Completing the square for a sextic single well

(a) A particle on the line has H = −d²/dx² + V with V = 9x⁶ − x³ + 2x² (ħ²/2m = 1). E₀ is its lowest energy. Bound E₀ from below by factorizing H, and from above by a trial state.
(b) As in (a), with V = 9x⁶ − x³ + 4x².
(c) As in (a), with V = 9x⁶ − x³ + 9x².

Bounds are rounded outwards (lower ones down, upper ones up). Gaps, and the percentages by which bounds miss, come from the rounded numbers as printed.

(a) For real W(x), integrating ‖ψ′ + Wψ‖² by parts gives H = A†A + U, with A = d/dx + W and U = V + W′ − W². As A†A ≥ 0, E₀ ≥ inf U, and a number lies under U if the difference can be written with no negative term.

With W = ax, U = 9x⁶ − x³ + (2 − a²)x² + a, and inf U is largest near a = 1.81. For W = 2x,
  W′ = 2 and W² = 4x²
  U = 9x⁶ − x³ − 2x² + 2
  U − 11/8 = 9x⁶ − x³ − 2x² + 5/8 = (x + 1/2)²[(x − 1/2)²(9x² + 1/2) + 4(x − 5/8)²] + (1/8)(x − 5/4)² + 1/128 ≥ 0
so E₀ ≥ 11/8 > 1.37.

With W = bx³ + ax, U = (9 − b²)x⁶ − 2abx⁴ − x³ + (−a² + 3b + 2)x² + a, and inf U is largest near a = 2.09 and b = 1.51. For W = 19x³/12 + 25x/12,
  W′ = 19x²/4 + 25/12 and W² = 361x⁶/144 + 475x⁴/72 + 625x²/144
  U = 935x⁶/144 − 475x⁴/72 − x³ + 347x²/144 + 25/12
  U − 25/12 = 935x⁶/144 − 475x⁴/72 − x³ + 347x²/144 = x²(x − 3/4)²[(935/144)(x + 3/4)² + 57223/137088] + (2209/7616)x²(x − 727/1128)² ≥ 0
so E₀ ≥ 25/12 > 2.08.

Upper bound. The mean energy of any trial state is at least E₀. Take ψ = φ = e^(−3x²/2), so that ψ′/φ = −3x. Averaging over the normalized φ², x is Gaussian with mean 0 and variance 1/6, so ⟨x²⟩ = 1/6, ⟨x³⟩ = 0 and ⟨x⁶⟩ = 5/72. Then
  kinetic = ⟨9x²⟩ = 3/2
  potential = ⟨9x⁶ − x³ + 2x²⟩ = 5/8 + 1/3 = 23/24
and E₀ ≤ 3/2 + 23/24 = 59/24 < 2.46.

So 2.08 ≤ E₀ ≤ 2.46, a gap of 16% of the zero-point energy. Numerically (uncertified) E₀ ≈ 2.319. On the same scale the lower bounds 1.37 and 2.08 miss it by 41% and 10%, and the upper by 6.1%. In the numerical state, and for the last W, ⟨A†A⟩ makes up 8% of E₀ − 25/12 and ⟨U − 25/12⟩ the other 92%.

(b) With W = ax, U = 9x⁶ − x³ + (4 − a²)x² + a, and inf U is largest near a = 2.17. For W = 9x/4,
  W′ = 9/4 and W² = 81x²/16
  U = 9x⁶ − x³ − 17x²/16 + 9/4
  U − 31/16 = 9x⁶ − x³ − 17x²/16 + 5/16 = (x − 1/2)²[(x + 1/2)²(9x² + 1/2) + 4(x + 3/8)²] + (1/16)(x − 3/2)² ≥ 0
so E₀ ≥ 31/16 > 1.93.

With W = bx³ + ax, U = (9 − b²)x⁶ − 2abx⁴ − x³ + (−a² + 3b + 4)x² + a, and inf U is largest near a = 2.42 and b = 1.32. For W = 7x³/5 + 12x/5,
  W′ = 21x²/5 + 12/5 and W² = 49x⁶/25 + 168x⁴/25 + 144x²/25
  U = 176x⁶/25 − 168x⁴/25 − x³ + 61x²/25 + 12/5
  U − 12/5 = 176x⁶/25 − 168x⁴/25 − x³ + 61x²/25 = x²(x − 3/4)²[(176/25)(x + 3/4)² + 2/55] + (64/55)x²(x − 13/32)² ≥ 0
so E₀ ≥ 12/5 = 2.4.

Upper bound. Take ψ = φ = e^(−7x²/4), so that ψ′/φ = −7x/2. Averaging over the normalized φ², x is Gaussian with mean 0 and variance 1/7, so ⟨x²⟩ = 1/7, ⟨x³⟩ = 0 and ⟨x⁶⟩ = 15/343. Then
  kinetic = ⟨49x²/4⟩ = 7/4
  potential = ⟨9x⁶ − x³ + 4x²⟩ = 135/343 + 4/7 = 331/343
and E₀ ≤ 7/4 + 331/343 = 3725/1372 < 2.72.

So 2.40 ≤ E₀ ≤ 2.72, a gap of 12% of the zero-point energy. Numerically (uncertified) E₀ ≈ 2.638. On the same scale the lower bounds 1.93 and 2.40 miss it by 27% and 9.0%, and the upper by 3.1%. In the numerical state, and for the last W, ⟨A†A⟩ makes up 8% of E₀ − 12/5 and ⟨U − 12/5⟩ the other 92%.

(c) With W = ax, U = 9x⁶ − x³ + (9 − a²)x² + a, and inf U is largest near a = 3.02. For W = 19x/6,
  W′ = 19/6 and W² = 361x²/36
  U = 9x⁶ − x³ − 37x²/36 + 19/6
  U − 23/8 = 9x⁶ − x³ − 37x²/36 + 7/24 = (x − 1/2)²[9x²(x + 1/2)² + (9/2)(x + 7/18)² + 133/2088] + (169/4176)(x − 21/13)² ≥ 0
so E₀ ≥ 23/8 = 2.875.

With W = bx³ + ax, U = (9 − b²)x⁶ − 2abx⁴ − x³ + (−a² + 3b + 9)x² + a, and inf U is largest near a = 3.18 and b = 0.949. For W = x³ + 19x/6,
  W′ = 3x² + 19/6 and W² = x⁶ + 19x⁴/3 + 361x²/36
  U = 8x⁶ − 19x⁴/3 − x³ + 71x²/36 + 19/6
  U − 19/6 = 8x⁶ − 19x⁴/3 − x³ + 71x²/36 = x²(x − 2/3)²[8(x + 2/3)² + 160/207] + (1/207)x²(x + 19/6)² ≥ 0
so E₀ ≥ 19/6 > 3.166.

Upper bound. Take ψ = φ = e^(−2x²), so that ψ′/φ = −4x. Averaging over the normalized φ², x is Gaussian with mean 0 and variance 1/8, so ⟨x²⟩ = 1/8, ⟨x³⟩ = 0 and ⟨x⁶⟩ = 15/512. Then
  kinetic = ⟨16x²⟩ = 2
  potential = ⟨9x⁶ − x³ + 9x²⟩ = 135/512 + 9/8 = 711/512
and E₀ ≤ 2 + 711/512 = 1735/512 < 3.389.

So 3.166 ≤ E₀ ≤ 3.389, a gap of 6.7% of the zero-point energy. Numerically (uncertified) E₀ ≈ 3.3498. On the same scale the lower bounds 2.875 and 3.166 miss it by 14% and 5.5%, and the upper by 1.2%. In the numerical state, and for the last W, ⟨A†A⟩ makes up 8% of E₀ − 19/6 and ⟨U − 19/6⟩ the other 92%.